Counting the levels of the isochrone potential

In the continuum in three dimensions, H = −½∇² + V(r) (ħ = 1, unit mass), with V(r) = −100/(1 + √(1 + r²)). For E = −20, −25 and −31, limit the number N(ℓ) of levels below E with angular momentum ℓ, and the total Σ(2ℓ + 1)N(ℓ).

Limits and their constants are rounded outwards to the digits shown (lower ones down, upper ones up), before being turned into whole counts; bounds on q may have an extra margin. The tables' limits and the percentages come from the printed numbers.

In t = ln r, N(ℓ) counts the levels of −d²/dt² − q below −λ², where λ = ℓ + ½ and q = r²(E − V)/0.5. At E = −20, q = 40r²(5/(1 + √(1 + r²)) − 1), which peaks at r ≈ 2.3 and vanishes at 3.87. As q ≤ 90.01 ≤ 9.5², only ℓ ≤ 8 can count (Hardy). Each nodal interval needs its own share of ∫q₊^p dt, where q₊ = max(q, 0) (Bargmann for p = 1, otherwise Glaser–Martin–Grosse–Thirring):
∫q₊ dt ≈ 116.742, times 1/2, gives N ≤ 58.38/λ
∫q₊² dt ≈ 7303.3, times 3/16, gives N ≤ 1370/λ³
∫q₊⁴ dt ≈ 4.16185×10⁷, times 945/8192, gives N ≤ 4801000/λ⁷
∫√q₊ dt ≈ 18.257, times 2/π, gives N ≤ 11.63, as V is monotonic (Calogero–Cohn)
Solvable wells in t, with y ∝ r^b, give both limits. Morse's c + A(2y − y²) has ⌈(√A − √(λ² − c))/|b| − ½⌉ levels. Pöschl and Teller's c + Ay/(1 + y)² has ⌈(√(A + b²/4) − 2√(λ² − c))/b − ½⌉ levels. A negative count means none. Interval arithmetic proves:
(a) Aimed at ℓ = 6, y = (r/2.3)^(5/4) allows q ≥ −21.18 + 110(2y − y²), so N ≥ ⌈7.890 − 4√(λ² + 21.18)/5⌉.
(b) Aimed at ℓ = 0, y = (r/2.4)^(3/2) allows q ≥ −2.7 + 89(2y − y²), so N ≥ ⌈5.789 − 2√(λ² + 2.7)/3⌉.
(c) Aimed at ℓ = 6, y = (r/2.1)³ allows q ≤ 15.5 + 316y/(1 + y)², so N ≤ ⌈5.447 − 2√(λ² − 15.5)/3⌉ for λ² > 15.5.
(d) Aimed at ℓ = 0, y = (r/1.7)^(5/2) allows q ≤ 0.24 + 480y/(1 + y)², so N ≤ ⌈8.278 − 4√(λ² − 0.24)/5⌉.
The table has the three integral limits that depend on λ, which are to be rounded down, and the lettered ones, which are to be rounded up. Then come the range that all the limits prove, Calogero and Cohn's included, and the true N from a validated node count.
ℓ | p=1 | p=2 | p=4 | (a) | (b) | (c) | (d) | proved | N
0 | 116.8 | 11000 | 615000000 | 4.18 | 4.64 | none | 8.20 | 5–9 | 6
1 | 38.92 | 406 | 281000 | 4.01 | 4.30 | none | 7.15 | 5–8 | 5
2 | 23.4 | 87.7 | 7870 | 3.70 | 3.79 | none | 6.32 | 4–7 | 4
3 | 16.7 | 31.96 | 747 | 3.26 | 3.21 | none | 5.51 | 4–6 | 4
4 | 12.98 | 15.1 | 129 | 2.74 | 2.59 | 3.995 | 4.70 | 3–4 | 3
5 | 10.7 | 8.24 | 31.6 | 2.15 | 1.96 | 2.89 | 3.90 | 3 | 3
6 | 8.99 | 4.99 | 9.80 | 1.51 | 1.31 | 1.999 | 3.10 | 2 | 2
7 | 7.79 | 3.25 | 3.60 | 0.85 | 0.67 | 1.20 | 2.30 | 1–2 | 1
8 | 6.87 | 2.24 | 1.50 | 0.15 | 0.01 | 0.43 | 1.49 | 1 | 1
The total, 187, is bracketed by 5 + 15 + 20 + 28 + 27 + 33 + 26 + 15 + 17 = 186 and 9 + 24 + 35 + 42 + 36 + 33 + 26 + 30 + 17 = 252. For ℓ ≤ 8, Bargmann alone allows 986, and all the integrals 477. Numerically, as λ rises from ½, N drops at λ ≈ 0.62, 2.48, 4.19, 5.80, 7.33 and 8.78. These have Σλ ≈ 29.20 and Σλ³ ≈ 1355, which are 50% and 99% of their Lieb–Thirring limits, 58.38 and 1370.

At E = −25, q = 50r²(4/(1 + √(1 + r²)) − 1), which peaks at r ≈ 1.7 and vanishes at 2.83. As q ≤ 50.01 ≤ 7.5², only ℓ ≤ 6 can count. The integrals are about 61.371, 2118.44, 3712500 and 13.013, so N ≤ 30.69/λ, 397.3/λ³, 428300/λ⁷ and 8.29.
(a) Aimed at ℓ = 4, y = (r/1.7)^(5/4) allows q ≥ −18.42 + 67(2y − y²), so N ≥ ⌈6.048 − 4√(λ² + 18.42)/5⌉.
(b) Aimed at ℓ = 0, y = (r/1.7)^(3/2) allows q ≥ −2.74 + 47(2y − y²), so N ≥ ⌈4.070 − 2√(λ² + 2.74)/3⌉.
(c) Aimed at ℓ = 4, y = (r/1.6)³ allows q ≤ 6.93 + 180y/(1 + y)², so N ≤ ⌈4.000 − 2√(λ² − 6.93)/3⌉ for λ² > 6.93.
(d) Aimed at ℓ = 0, y = (r/1.4)^(5/2) allows q ≤ 0.24 + 236y/(1 + y)², so N ≤ ⌈5.666 − 4√(λ² − 0.24)/5⌉.
ℓ | p=1 | p=2 | p=4 | (a) | (b) | (c) | (d) | proved | N
0 | 61.4 | 3180 | 54900000 | 2.59 | 2.91 | none | 5.59 | 3–6 | 4
1 | 20.5 | 118 | 25100 | 2.41 | 2.58 | none | 4.54 | 3–5 | 3
2 | 12.3 | 25.5 | 702 | 2.07 | 2.07 | none | 3.71 | 3–4 | 3
3 | 8.77 | 9.27 | 66.6 | 1.61 | 1.48 | 2.47 | 2.90 | 2–3 | 2
4 | 6.82 | 4.36 | 11.5 | 1.07 | 0.87 | 1.57 | 2.09 | 2 | 2
5 | 5.58 | 2.39 | 2.82 | 0.46 | 0.24 | 0.79 | 1.29 | 1 | 1
6 | 4.73 | 1.45 | 0.88 | −0.19 | −0.41 | 0.04 | 0.49 | 0 | 0
The total, 71, is bracketed by 3 + 9 + 15 + 14 + 18 + 11 = 70 and 6 + 15 + 20 + 21 + 18 + 11 = 91.

At E = −31, q = 200r²/(1 + √(1 + r²)) − 62r², which peaks at r ≈ 1.3 and vanishes at 1.99. As q ≤ 23.3 ≤ 5.5², only ℓ ≤ 4 can count. The integrals are about 26.973, 430.03, 162700 and 8.48234, so N ≤ 13.49/λ, 80.64/λ³, 18770/λ⁷ and 5.41.
(a) Aimed at ℓ = 3, y = (r/1.2)^(5/4) allows q ≥ −13.03 + 35(2y − y²), so N ≥ ⌈4.232 − 4√(λ² + 13.03)/5⌉.
(b) Aimed at ℓ = 0, y = (r/1.3)² allows q ≥ 23(2y − y²), so N ≥ ⌈1.897 − λ/2⌉.
(c) Aimed at ℓ = 3, y = (r/1.2)⁴ allows q ≤ 7.44 + 68y/(1 + y)², so N ≤ ⌈1.622 − √(λ² − 7.44)/2⌉ for λ² > 7.44.
(d) Aimed at ℓ = 0, y = (r/1.1)^(5/2) allows q ≤ 0.17 + 100y/(1 + y)², so N ≤ ⌈3.532 − 4√(λ² − 0.17)/5⌉.
ℓ | p=1 | p=2 | p=4 | (a) | (b) | (c) | (d) | proved | N
0 | 26.98 | 646 | 2410000 | 1.31 | 1.64 | none | 3.31 | 2–4 | 2
1 | 8.994 | 23.9 | 1100 | 1.10 | 1.14 | none | 2.38 | 2–3 | 2
2 | 5.40 | 5.17 | 30.8 | 0.71 | 0.64 | none | 1.56 | 1–2 | 1
3 | 3.86 | 1.89 | 2.92 | 0.20 | 0.14 | 0.53 | 0.76 | 1 | 1
4 | 2.998 | 0.89 | 0.51 | −0.39 | −0.36 | −0.16 | −0.05 | 0 | 0
The total, 20, is bracketed by 2 + 6 + 5 + 7 = 20 and 4 + 9 + 10 + 7 = 30.